Casimir inequalities for a spin-(2, ½) Heisenberg strip with two sites, one triangle and one square per cell

Each cell n ∈ ℤ has spins aₙ and bₙ of lengths 2 and ½ (ħ = 1), and

H = Σₙ [3 (aₙ·bₙ + bₙ·aₙ₊₂ + bₙ·bₙ₊₂) + 2 aₙ·aₙ₊₁].

Bound the ground-state energy per cell, e, in exact rationals by adding angular momenta.

Bounds and percentage ranges are rounded outwards (lower ends down, upper ends up), but a fraction's decimal after ≈ is rounded to the nearest. The gap and percentages come from the printed bounds.

Averaged over n, let x = ⟨aₙ·bₙ + bₙ·aₙ₊₂⟩/2, y = ⟨aₙ·aₙ₊₁⟩ and z = ⟨bₙ·bₙ₊₂⟩, so that e = 6x + 2y + 3z. A block here is two groups of spins, with one coupling inside each and one between them. The pairs in a group of total length A add up to [A(A + 1) − Σs(s + 1)]/2, and groups of lengths A ≥ B have a scalar product in [−B(A + 1), AB]. A block's lowest level, averaged over its images under the lattice's symmetries, is a linear inequality on the means, and a linear program combines these.

Single bonds give x ≥ −3/2, y ≥ −6 and z ≥ −3/4, so e ≥ −9 − 12 − 9/4 = −93/4 = −23.25.

Blocks of three spins:
- b₁·(a₁ + a₃) ≥ −½×(4 + 1), so x ≥ −5/4 (the last optimum had −3/2).
- With b₁ + b₃ of length 0 or 1, a₃·(b₁ + b₃) + 3 b₁·b₃ is at least 0 − 9/4 = −9/4 or −3 + 3/4 = −9/4, so 2x + 3z ≥ −9/4 (was −21/4).
- a₂·(a₁ + a₃) ≥ −2×(4 + 1), so y ≥ −5 (was −6).
Then e = 4x + (2x + 3z) + 2y ≥ −5 − 9/4 − 10 = −69/4 = −17.25. An optimal point is x = −5/4, y = −5, z = 1/12.

Blocks of four spins:
- a₂·(a₁ + b₂ + a₃) ≥ −2×(9/2 + 1), so x + 2y ≥ −11 (was −45/4).
Then e = 3x + (x + 2y) + (2x + 3z) ≥ −15/4 − 11 − 9/4 = −17. An optimal point is x = −5/4, y = −39/8, z = 1/12.

Blocks of five spins:
- a₃·(b₁ + a₂ + b₃ + a₄) ≥ −2×(5 + 1), so x + y ≥ −6 (was −49/8).
Then e = 2x + 2(x + y) + (2x + 3z) ≥ −5/2 − 12 − 9/4 = −67/4 = −16.75. An optimal point is x = −5/4, y = −19/4, z = 1/12. Such blocks of six gain nothing in x, y and z alone.

Bring in the uncoupled p = ⟨bₙ·aₙ₊₁⟩ and q = ⟨aₙ·bₙ₊₁ + bₙ·aₙ₊₃⟩/2, which must cancel in the end:
- With b₁ + a₃ of length 3/2 or 5/2, 5 (b₁ + a₃)·(a₂ + b₃ + a₄) + 11 b₁·a₃ is at least −165/4 − 33/2 = −231/4 or −275/4 + 11 = −231/4, so 16x + 10y + 5z + 5p + 5q ≥ −231/4.
- With b₁ + b₃ of length 0 or 1, −a₂·(b₁ + b₃) + 2 b₁·b₃ is at least 0 − 3/2 = −3/2 or −2 + 1/2 = −3/2, so 2z − p − q ≥ −3/2.
Then e = (14/5)x + (1/5)(16x + 10y + 5z + 5p + 5q) + (2z − p − q) ≥ −7/2 − 231/20 − 3/2 = −331/20 = −16.55. An optimal point is x = −5/4, y = −659/140, z = 17/140, p = 1, q = 26/35.

Bring in the uncoupled r = ⟨aₙ·aₙ₊₂⟩ and t = ⟨aₙ·bₙ₊₂ + bₙ·aₙ₊₄⟩/2, which must cancel in the end:
- With b₁ + a₂ + b₃ + a₄ of length 0, 1, 2, 3, 4 or 5, 5 a₃·(b₁ + a₂ + b₃ + a₄) + 2 (b₁·a₂ + b₁·b₃ + b₁·a₄ + a₂·b₃ + a₂·a₄ + b₃·a₄) is at least −27/2, −53/2, −75/2, −83/2, −87/2 or −87/2, so 5x + 5y + z + 2p + 2q + r ≥ −87/4.
- With a₁ + a₃ + b₃ of length ½, 3/2, 5/2, 7/2 or 9/2, 9 b₁·(a₁ + a₃ + b₃) + a₁·a₃ + a₁·b₃ + a₃·b₃ is at least −51/4, −63/4, −71/4, −75/4 or −75/4, so 19x + 9z + r + t ≥ −75/4.
- With a₃ + b₃ of length 3/2 or 5/2, −5 a₁·(a₃ + b₃) + 4 a₃·b₃ is at least −15 − 6 = −21 or −25 + 4 = −21, so 4x − 5r − 5t ≥ −21.
- a₁·a₃ ≤ 2×2, so r ≤ 4.
Then e = (9/5)x + (2/5)(5x + 5y + z + 2p + 2q + r) + (1/9)(19x + 9z + r + t) + (1/45)(4x − 5r − 5t) + (4/5)(2z − p − q) − (2/5)r ≥ −9/4 − 87/10 − 25/12 − 7/15 − 6/5 − 8/5 = −163/10 = −16.3. An optimal point is x = −5/4, y = −47/10, z = 1/5, p = 17/18, q = 43/45, r = 4, t = −4/5.

All two-group blocks of up to six among nine consecutive spins (ordered a₁, b₁, a₂, …), with 13 unknowns, give e ≥ −16.2591 from 11 inequalities, a separate certificate that is not printed. The uncoupled p, q, r and t were picked with hindsight, by trying subsets of the means in this program's certificate.

From above, take products of blocks in which two groups at full length are coupled to their least total spin. The projection theorem gives the moments, and a bond between blocks has their product. Periods of 1, 2, 3 and 4 cells were searched.
- Single spins, repeated every two cells: point a₁, b₂ up and b₁, a₂ down. Then x = −1, y = −4 and z = 1/4, so e ≤ −53/4 = −13.25.
- Pairs: nothing lower was found.
- Up to four spins, repeated every four cells: couple a₂ + a₄ (spin 4) with b₂ to total spin 7/2, pointing down, so that, for example, ⟨a₂·b₂⟩ = −5/4, ⟨aᶻ₂⟩ = −35/18 and ⟨bᶻ₂⟩ = 7/18; likewise a₃ + a₅ with b₃, pointing up; point b₄ up and b₁ down. Then x = (−4×35/36 − 4×5/4)/8 = −10/9, y = −1225/324 and z = 7/36, so e ≤ −4421/324 ≈ −13.6451.

Numerically, weighted clusters of 8 spins certify e ≥ −16.192 (0.7 s for the best cluster tried), and a matrix-product state of bond dimension 32 certifies e ≤ −15.581 (2 s). The gap between the rational bounds −16.2591 (from all two-group blocks) and −4421/324 is 2.61, about 17% of |e| ≈ 15.581. By the numerical bounds, the rational lower bound's own error is 2 to 26% of that gap.

The matrix-product state has x = −1.2005, y = −4.5042, z = 0.2101, p = 0.9705, q = 0.8473, r = 3.5160 and t = −0.7461 (uncertified). Its excess over −163/10, which includes its own error, is the sum of each inequality's slack times its multiplier:

inequality | slack | multiplier | product
x ≥ −5/4 | 0.0495 | 9/5 | 0.0891
5x + 5y + z + 2p + 2q + r ≥ −87/4 | 0.5882 | 2/5 | 0.2353
19x + 9z + r + t ≥ −75/4 | 0.6013 | 1/9 | 0.0668
4x − 5r − 5t ≥ −21 | 2.3485 | 1/45 | 0.0522
2z − p − q ≥ −3/2 | 0.1024 | 4/5 | 0.0819
r ≤ 4 | 0.4840 | 2/5 | 0.1936

These products, from the rounded means, add up to 0.7189.

With coupling J on the x and z bonds, e = 2Jx + 2y + Jz. Leaving out the uncoupled pairs, the inequalities above give:

J | optimal x, y, z | e ≥
0 to 3/2 | −1, −5, −1/12 | −10 − (25/12)J
3/2 to 8 | −5/4, −19/4, 1/12 | −19/2 − (29/12)J